Spin conditions in density-matrix bounds: H₂CNS with N–S at 1.9 Å, (7e, 6o)

The model geometry is planar Cs, with these bond lengths in Å: C–N 1.27; N–S 1.58; C–H1 1.09; C–H2 1.10. Angles: S–N–C 146°, H1–C–N 119°, H2–C–N 122°. Dihedral: H1–C–N–S 180°. From there N–S is set to 1.9 Å, the pieces moving rigidly. H is the Coulomb Hamiltonian of 7 electrons in the 6 natural orbitals of a ²A′ CASSCF/cc-pVDZ solution, with 12 inner orbitals (10 a′, 2 a″) kept full. This finite model is defined by its integrals in double precision, and its lower bounds say nothing about the continuum.

Orbitals (Cs labels; main atomic weights):
1 (a′): mixed; N 2p 47%, N 2s 28%
2 (a′): σ(N–S); N 2p 48%, S 3p 46%
3 (a″): π(C–N); N 2p 55%, C 2p 45%
4 (a′): in-plane π*(N–S); S 3p 74%, N 2p 22%
5 (a″): π*(C–N); C 2p 54%, N 2p 44%
6 (a′): σ*(N–S); S 3p 56%, N 2p 28%

The determinant Φ with occupations |222100⟩ and unpaired spins up lies at −490.9046 hartree. E is H's lowest doublet eigenvalue, in millihartree (mEh) from there, and −E will be called the correlation energy. How much does each way of imposing the spin tighten the lower bound, and can the bounds order the doublet and the quartet of this H?

Energy bounds are rounded outwards (lower ones down, upper ones up). The gaps and percentages that follow come from the printed numbers.

⟨H⟩ is linear in the one- and two-electron density matrices (the moments), so its minimum under conditions that every state obeys is a lower bound, here certified in interval arithmetic. The minimizing moments are called the optimum. With annihilators a, occupations n = a†a and their total N, ⟨B†B⟩ ≥ 0 for any linear combination B of monomials aa (D), a†a† (Q) or a†a (G). For aaa (T1) or a†aa (T2), the three-electron terms cancel in ⟨B†B + BB†⟩ ≥ 0. T2′ is ⟨B†B + CC†⟩ ≥ 0, where C is of type a†aa and B adds single annihilators to it.

Full CI (108 ²A′ functions) gives a state Ψ with the leading weights |222100⟩ 0.910, |220120⟩ 0.036, |202102⟩ 0.017, |112201⟩ 0.010, |202201⟩ 0.0073, |211111⟩ 0.0045 and occupations 1.979, 1.928, 1.913, 1.020, 0.089, 0.070. Ψ proves E ≤ −87.330 and is numerically exact, so a lower bound's gap to that is its own slack. The lowest quartet (⁴A′, led by |212101⟩ 0.584, |122101⟩ 0.193) is at most 122.491 and the lowest sextet (⁶A′, led by |211111⟩ 0.692, |121111⟩ 0.308) is at most 330.2.

With only ⟨X(N − 7)⟩ = 0, for X = 1 or a†a, every spin is admitted. ⟨X(S_z − 1/2)⟩ = 0 admits every S ≥ 1/2. ⟨S²⟩ = 3/4 can also be put on spin-averaged moments. One can also fix ⟨S²⟩ together with any S_z of the doublet. In the top component, S_z = 1/2, which is Ψ's and has 4 ↑ and 3 ↓ electrons, ⟨S₋S₊⟩ = 3/4 − 1/2×3/2 = 0, so ⟨XS₊⟩ = 0 as well.

Lower bounds on E, with gaps over the correlation energy:
imposed | moments | DQG | DQG+T1 | DQG+T1+T2′ | seconds | ⟨S²⟩ at DQG
no spin | 204 | −97.25 (11%) | −92.05 (5.4%) | −88.094 (0.87%) | 0.06/0.1/0.6 | 0.71
S², averaged | 204 | −97.19 (11%) | −91.66 (5.0%) | −88.094 (0.87%) | 0.06/0.1/0.7 | 0.75
S_z = 1/2 alone | 500 | −93.55 (7.1%) | −89.68 (2.7%) | −87.713 (0.44%) | 0.2/0.4/2.4 | 0.76
S², S_z = 1/2, S₊ | 500 | −93.43 (7.0%) | −89.60 (2.6%) | −87.699 (0.42%) | 0.2/0.4/2.4 | 0.75

The top component closes 38% of the averaged DQG gap. In a true doublet, the projection theorem gives that component's n↑, n↓ = n/2 ± 2/3 ⟨s·S⟩ for an orbital with occupation n and spin s. At the DQG optima (uncertified):
orbital | n↑, n↓ in Ψ | top component | averaged n | averaged ⟨s·S⟩ | implied n↑, n↓
1 | 0.996, 0.983 | 0.994, 0.978 | 1.970 | 0.005 | 0.988, 0.982
2 | 0.966, 0.963 | 0.962, 0.959 | 1.914 | 0.009 | 0.963, 0.951
3 | 0.957, 0.957 | 0.953, 0.953 | 1.904 | 0.004 | 0.955, 0.949
4 | 0.995, 0.025 | 0.992, 0.031 | 1.027 | 0.732 | 1.002, 0.026
5 | 0.046, 0.043 | 0.054, 0.046 | 0.101 | −0.005 | 0.047, 0.054
6 | 0.041, 0.030 | 0.047, 0.033 | 0.083 | 0.006 | 0.046, 0.038
No doublet has n₄↑ = 1.002.

Even in the top component, the DQG optimum violates T1, for example on orbitals 2 [σ(N–S)], 3 [π(C–N)], 5 [π*(C–N)] and 6 [σ*(N–S)]. Take B₁ = a₆↓a₃↓a₃↑ and B₂ = a₅↓a₃↓a₂↑ (braces are anticommutators).
rounded mean of | Ψ | DQG
{B₁†, B₁} = n₃↑n₃↓n₆↓ + (1−n₃↑)(1−n₃↓)(1−n₆↓) = 1 − n₃↑ − n₃↓ − n₆↓ + n₃↑n₃↓ + n₃↑n₆↓ + n₃↓n₆↓ | 0.0623 | 0.0642
{B₂†, B₂} = n₂↑n₃↓n₅↓ + (1−n₂↑)(1−n₃↓)(1−n₅↓) | 0.0026 | −0.0002
{B₁†, B₂} = [n₃↓ + (1−n₃↓)]a†₃↑a†₆↓a₅↓a₂↑ = a†₃↑a†₆↓a₅↓a₂↑ | 0.0078 | 0.0116
The last column's −0.0002 for B₂ is already impossible, and the cross term makes it worse. For B = B₁ − 4B₂, ⟨B†B + BB†⟩ = 0.0642 − 16×0.0002 − 8×0.0116 = −0.0318, against 0.0415 in Ψ. Alone, this 2×2 block gives E ≥ −93.37, closing 1.0% of the gap.

There too, the DQG optimum violates T2, for example on orbitals 2 [σ(N–S)], 3 [π(C–N)], 5 [π*(C–N)] and 6 [σ*(N–S)]. Take B₁ = a†₃↑a₅↑a₂↓ and B₂ = a†₃↑a₆↑a₃↓.
rounded mean of | Ψ | DQG
{B₁†, B₁} = n₂↓(1−n₃↑)n₅↑ + (1−n₂↓)n₃↑(1−n₅↑) = n₃↑ − n₂↓n₃↑ + n₂↓n₅↑ − n₃↑n₅↑ | 0.071 | 0.068
{B₂†, B₂} = (1−n₃↑)n₃↓n₆↑ + n₃↑(1−n₃↓)(1−n₆↑) | 0.004 | −0.001
{B₁†, B₂} = [(1−n₃↑) + n₃↑]a†₂↓a†₅↑a₆↑a₃↓ = a†₂↓a†₅↑a₆↑a₃↓ | 0.010 | 0.016
The last column's −0.001 for B₂ is already impossible, and the cross term makes it worse. For B = B₁ − 3B₂, ⟨B†B + BB†⟩ = 0.068 − 9×0.001 − 6×0.016 = −0.037, against 0.047 in Ψ. Alone, this 2×2 block gives E ≥ −93.38, closing 0.8% of the gap.

With averaged moments, the DQG optimum violates T1, for example on orbitals 2 [σ(N–S)], 4 [in-plane π*(N–S)] and 6 [σ*(N–S)]. Take B₁ = a₆↑a₄↑a₂↓ and B₂ = a₆↑a₄↓a₂↑.
rounded mean of | averaged Ψ | DQG
{B₁†, B₁} = n₂↓n₄↑n₆↑ + (1−n₂↓)(1−n₄↑)(1−n₆↑) = 1 − n₂↓ − n₄↑ − n₆↑ + n₂↓n₄↑ + n₂↓n₆↑ + n₄↑n₆↑ | 0.008 | 0.002
{B₂†, B₂} = n₂↑n₄↓n₆↑ + (1−n₂↑)(1−n₄↓)(1−n₆↑) | 0.003 | −0.002
{B₁†, B₂} = [n₆↑ + (1−n₆↑)]a†₂↓a†₄↑a₄↓a₂↑ = a†₂↓a†₄↑a₄↓a₂↑ | 0.000 | 0.008
The last column's −0.002 for B₂ is already impossible, and the cross term makes it worse. For B = B₁ − B₂, ⟨B†B + BB†⟩ = 0.002 − 0.002 − 2×0.008 = −0.016, against 0.011 in the averaged Ψ.

The quartet is bounded with averaged moments and ⟨S²⟩ = 15/4. With the top component's bounds and the two trial energies, that encloses its height above the doublet.
conditions | quartet ≥ | at least | at most
DQG | 44.2 | 44.2 − (−87.330) = 131.530 | 122.491 − (−93.43) = 215.921
DQG+T1 | 60.6 | 60.6 − (−87.330) = 147.930 | 122.491 − (−89.60) = 212.091
DQG+T1+T2′ | 64.5 | 64.5 − (−87.330) = 151.830 | 122.491 − (−87.699) = 210.190
DQG proves that the doublet is the lower of the two in these orbitals, and the last rung pins the splitting to a width of 58.360, or 28% of the trial energies' difference.